Magnetization steps of spins 3/2 on a butterfly with four outer sites

All 8 sites have spin s = 3/2. H = Σ J Sᵢ·Sⱼ over 13 bonds:
J = 1 on 1–2, 1–3, 1–4, 1–5, 1–6, 2–3, 2–4, 2–7, 2–8, 3–5, 3–7, 4–6, 4–8
Bound the lowest energy E(S) of each total spin. With M the total Sᶻ, which M are provably the ground state's in H − hM?

Bounds on E(S) are rounded outwards (lower ones down, upper ones up), and the largest ε is rounded up. Gaps, steps and percentages come from the printed numbers.

The polarized state has E(12) = 13×2.25 = 29.25. A magnon Σ uᵢS⁻ᵢ lowers this by ε if εuᵢ = Σⱼ J sⱼ(uᵢ − uⱼ). Here Σⱼ J sⱼ is 7.5 on {1,2}, 6 on {3,4} and 3 on {5,6,7,8}, which leads to ε(ε − 3)(ε − 6)(ε − 9)(ε² − 9ε + 27/2)(ε² − 12ε + 45/2) = 0. The largest ε is the top root of ε² − 12ε + 45/2, just under 9.6743. With each spin split into 2s spins 1/2, magnons are bosons whose hard cores and SᶻSᶻ repulsion (J > 0) only raise the energy, so E(12 − k) ≥ 29.25 − 9.6743k, and ε is the saturation field.

For S = 7, split H − 5.25M into solvable pieces, whose minima add up to a lower bound. S(A) sums the spins on the sites A, and a ⊗ b → c gives the sizes of two spins and of their sum. M′ is a piece's own M:
  0.5 S₁·S(5,6) − 1.75M′ is least at 3/2 ⊗ 3 → 5/2: 0.5×(−3.5) − 1.75×(5/2) = −6.125; likewise S₂·S(7,8)
  0.5 S₃·S(5,7) − 2.25M′ is least at 3/2 ⊗ 3 → 7/2: 0.5×0 − 2.25×(7/2) = −7.875; likewise S₄·S(6,8)
  0.25 S(1,2,3)² − 0.5M′ is least at spin 1/2: 0.25×0.75 − 0.5×(1/2) = −0.0625; likewise S(1,2,4)²
  0.25 S(1,3,5)² − 1.25M′ is least at spin 3/2: 0.25×3.75 − 1.25×(3/2) = −0.9375; likewise S(1,4,6)², S(2,3,7)² and S(2,4,8)²
Bonds in several pieces get their full J: 2×0.5 = 1 on 1–2, 1–3, 1–5, 3–5 (and bonds equivalent by symmetry). The pieces' fields total 1.75 + 2×1.25 + 2×0.5 = 5.25 on 1, 2; 2.25 + 2×1.25 + 0.5 = 5.25 on 3, 4; 2.25 + 1.75 + 1.25 = 5.25 on 5, 6, 7, 8. Subtract the squares' s(s+1) terms, 16.875. The sum is −2×6.125 − 2×7.875 − 2×0.0625 − 4×0.9375 − 16.875 = −48.75, so at M = S, E(S) ≥ −48.75 + 5.25S.

A moment bound minimizes ⟨H⟩ requiring only ⟨O†O⟩ ≥ 0 for spin polynomials O of a given degree (at degree 3, scalars and vectors on connected sites), and that S² acts as S(S+1) in the moments used. From degree 2 it also uses two facts about a sector's lowest state: ⟨[H, Sᵢ·Sⱼ×Sₖ]⟩ = 0, and ⟨[O, [H, O]]⟩ ≥ 0 for O = Σ c Sᵢ·Sⱼ. At S = 7 the sizes are 10 (<0.1 s), 128 (0.1 s) and 645 (0.7 s) moments. Certified bounds on E(S), with the pieces retuned for each S:
S | multiplets | magnons ≥ | pieces ≥ | degree 1 ≥ | degree 2 ≥ | degree 3 ≥ | trial ≤
11 | 7 | 19.575 | 18.375 | 7.804 | 19.530 | 19.575 | 19.576
10 | 28 | 9.901 | 8.333 | 0.520 | 10.916 | 11.024 | 11.025
9 | 84 | 0.227 | 0.328 | −5.467 | 3.433 | 3.631 | 3.633
8 | 202 | −9.448 | −6.625 | −10.126 | −2.784 | −2.557 | −2.551
7 | 406 | −19.122 | −12.000 | −14.126 | −7.726 | −7.492 | −7.474
6 | 700 | −28.796 | −16.667 | −17.626 | −11.533 | −11.198 | −11.035
5 | 1044 | −38.471 | −20.400 | −20.626 | −14.681 | −14.309 | −14.081
4 | 1351 | −48.145 | −23.250 | −23.049 | −17.307 | −17.004 | −16.922
3 | 1505 | −57.819 | −24.750 | −24.585 | −19.214 | −18.912 | −18.829
2 | 1400 | −67.493 | −24.750 | −25.310 | −20.252 | −19.931 | −19.805
1 | 1000 | −77.168 | −24.750 | −25.387 | −20.557 | −20.262 | −20.089
0 | 364 | −86.842 | −24.750 | −25.045 | −20.521 | −20.261 | −20.105

Relative to the spectrum's width, about 29.25 + 20.105 = 49.355, the worst gaps to the trial energies are 135% for magnons (at S = 0), 13% for pieces (at S = 4), 24% for degree 1 (at S = 11), 1.2% for degree 2 (at S = 5) and 0.46% for degree 3 (at S = 5).

M = S is lowest wherever its trial energy − hS is below the lower bound − hS′ of every other spin S′. That proves these steps below saturation:
  M = 2 between h = −19.805 + 20.262 = 0.457 and −18.912 + 19.805 = 0.893
  M = 3 between h = −18.829 + 19.931 = 1.102 and −17.004 + 18.829 = 1.825
  M = 4 between h = −16.922 + 18.912 = 1.99 and −14.309 + 16.922 = 2.613
  M = 6 between h = −11.035 + 14.309 = 3.274 and −7.492 + 11.035 = 3.543
  M = 7 between h = −7.474 + 11.198 = 3.724 and −2.557 + 7.474 = 4.917
  M = 8 between h = −2.551 + 7.492 = 4.941 and 3.631 + 2.551 = 6.182
  M = 9 between h = 3.633 + 2.557 = 6.19 and 11.024 − 3.633 = 7.391
  M = 10 between h = 11.025 − 3.631 = 7.394 and 19.575 − 11.025 = 8.55
  M = 11 between h = 19.576 − 11.024 = 8.552 and 29.25 − 19.576 = 9.674
The widest of these, at 2/3 of the full M, spans 13% of the saturation field. The table leaves M = 0, 1 and 5 undecided.